Low levels of a sum of two powers, bounded by tangent power laws

In the continuum in three dimensions, H = −∇² + V(r) (ħ = 1, mass ½), with V(r) = r² + 4r^(3/2). A level (n,ℓ) has n radial nodes and angular momentum ℓ. Bound (0,0), (0,1), (0,2), (1,1), (0,3), (1,2), (0,4), (1,3) and (3,0), with errors relative to each level's kinetic energy.

Bounds are rounded outwards (lower ones down, upper ones up). Errors and gaps come from the printed numbers.

Here V′ = 6√r + 2r is positive, and V″ = 3/√r + 2. If V is a convex function of h(r), each tangent c + a h lies below V and bounds every level from below, by min–max. Concavity gives upper bounds. Any contact radius t is valid. The tables round the best t, and give the tangent's a and c, the level in the potential a h, and the bound that results. Errors are measured from the middle of the node count's intervals, in the last table.

For h = −1/r, rV″ + 2V′ = 15√r + 6r is positive, so V is convex in h. Then a = 6t^(5/2) + 2t³ and c = 10t^(3/2) + 3t². The Coulomb levels give E ≥ c − 0.25a²/N², with N = n + ℓ + 1. This is best where t³V′ = 6t^(7/2) + 2t⁴ equals 2N².
level | N | t | a | c | level of a h | lower | error
(0,0) | 1 | 0.68 | 2.917 | 6.995 | −2.127 | 4.86 | 64%
(0,1) | 2 | 1 | 8.000 | 13.000 | −4.000 | 9.00 | 37%
(0,2) | 3 | 1.25 | 14.388 | 18.663 | −5.750 | 12.91 | 27%
(1,1) | 3 | 1.25 | 14.388 | 18.663 | −5.750 | 12.91 | 64%
(0,3) | 4 | 1.46 | 21.678 | 24.036 | −7.343 | 16.69 | 21%
(1,2) | 4 | 1.46 | 21.678 | 24.036 | −7.343 | 16.69 | 52%
(0,4) | 5 | 1.66 | 30.45 | 29.654 | −9.272 | 20.38 | 17%
(1,3) | 5 | 1.66 | 30.45 | 29.65 | −9.27 | 20.3 | 44%
(3,0) | 4 | 1.46 | 21.678 | 24.036 | −7.343 | 16.6 | 93%

For h = r², rV″ − V′ = −3√r is negative, so V is concave in h. Then a = 3/√t + 1 and c = t^(3/2). The oscillator gives E ≤ c + M√a, with M = 4n + 2ℓ + 3. This is best where t³V′ = 6t^(7/2) + 2t⁴ equals 0.5M².
level | M | t | a | c | level of a h | upper | error
(0,0) | 3 | 0.85 | 4.254 | 0.784 | 6.188 | 6.98 | 6.4%
(0,1) | 5 | 1.13 | 3.822 | 1.201 | 9.775 | 10.98 | 3.7%
(0,2) | 7 | 1.36 | 3.5725 | 1.586 | 13.231 | 14.82 | 2.6%
(1,1) | 9 | 1.56 | 3.4019 | 1.948 | 16.600 | 18.55 | 5.2%
(0,3) | 9 | 1.56 | 3.4019 | 1.948 | 16.600 | 18.55 | 2.0%
(1,2) | 11 | 1.74 | 3.2743 | 2.295 | 19.905 | 22.20 | 4.3%
(0,4) | 11 | 1.74 | 3.2743 | 2.295 | 19.905 | 22.20 | 1.6%
(1,3) | 13 | 1.91 | 3.1707 | 2.640 | 23.148 | 25.79 | 3.7%
(3,0) | 15 | 2.1 | 3.0702 | 3.043 | 26.283 | 29.33 | 5.9%

For h = r^(3/2), rV″ − V′/2 = r is positive, so V is convex in h. Then a = 4 + 4√t/3 and c = −t²/3. By scaling, E ≥ c + ε a^(4/7), where ε is a node-count bound for −∇² + r^(3/2).
level | ε | t | a | c | level of a h | lower | error
(0,0) | 2.708 | 0.83 | 5.2147 | −0.2296 | 6.9582 | 6.728 | 2.0%
(0,1) | 4.2508 | 1.12 | 5.41107 | −0.4181 | 11.1555 | 10.737 | 1.3%
(0,2) | 5.7051 | 1.35 | 5.54919 | −0.6075 | 15.1893 | 14.581 | 1.0%
(1,1) | 6.966 | 1.53 | 5.6492 | −0.780 | 18.737 | 17.95 | 2.2%
(0,3) | 7.1 | 1.55 | 5.6599866 | −0.800833 | 19.117829 | 18.316 | 0.86%
(1,2) | 8.3107 | 1.71 | 5.7436 | −0.975 | 22.566 | 21.59 | 1.9%
(0,4) | 8.4506 | 1.73 | 5.75373 | −0.9976 | 22.9691 | 21.971 | 0.73%
(1,3) | 9.6236 | 1.88 | 5.8282 | −1.178 | 26.350 | 25.17 | 1.7%
(3,0) | 10.731 | 2 | 5.88562 | −1.333 | 29.548 | 28.21 | 2.8%

A validated node count gives the true levels. They are shown with the gap between the best bounds above, the uncertified kinetic energy and mean radius, and the local power 1 + rV″/V′ there:
level | E between | envelope gap | ⟨T⟩ | ⟨r⟩ | power
(0,0) | 6.7874 and 6.7875 | 8.3% | 3.02 | 0.794 | 1.61
(0,1) | 10.8015 and 10.8016 | 5.1% | 4.81 | 1.08 | 1.63
(0,2) | 14.6493 and 14.6494 | 3.6% | 6.55 | 1.32 | 1.64
(1,1) | 18.130 and 18.131 | 7.4% | 8.13 | 1.46 | 1.64
(0,3) | 18.3867 and 18.3868 | 2.8% | 8.23 | 1.52 | 1.65
(1,2) | 21.778 and 21.779 | 6.2% | 9.78 | 1.64 | 1.65
(0,4) | 22.0430 and 22.0431 | 2.3% | 9.88 | 1.71 | 1.65
(1,3) | 25.367 and 25.368 | 5.4% | 11.4 | 1.82 | 1.66
(3,0) | 28.571 and 28.572 | 8.7% | 12.9 | 1.89 | 1.66

Of the eight steps between these levels in order of energy, the envelopes prove (0,0) < (0,1), (0,1) < (0,2), (0,2) < (1,1), (0,3) < (1,2), (0,4) < (1,3) and (1,3) < (3,0). Convexity in −1/r itself (Baumgartner–Grosse–Martin) puts (1,1) above (0,2), (1,2) above (0,3) and (1,3) above (0,4), in fact by 3.5, 3.4 and 3.3. Concavity in r² puts (1,1) below (0,3) and (1,2) below (0,4), in fact by 0.26 and 0.26.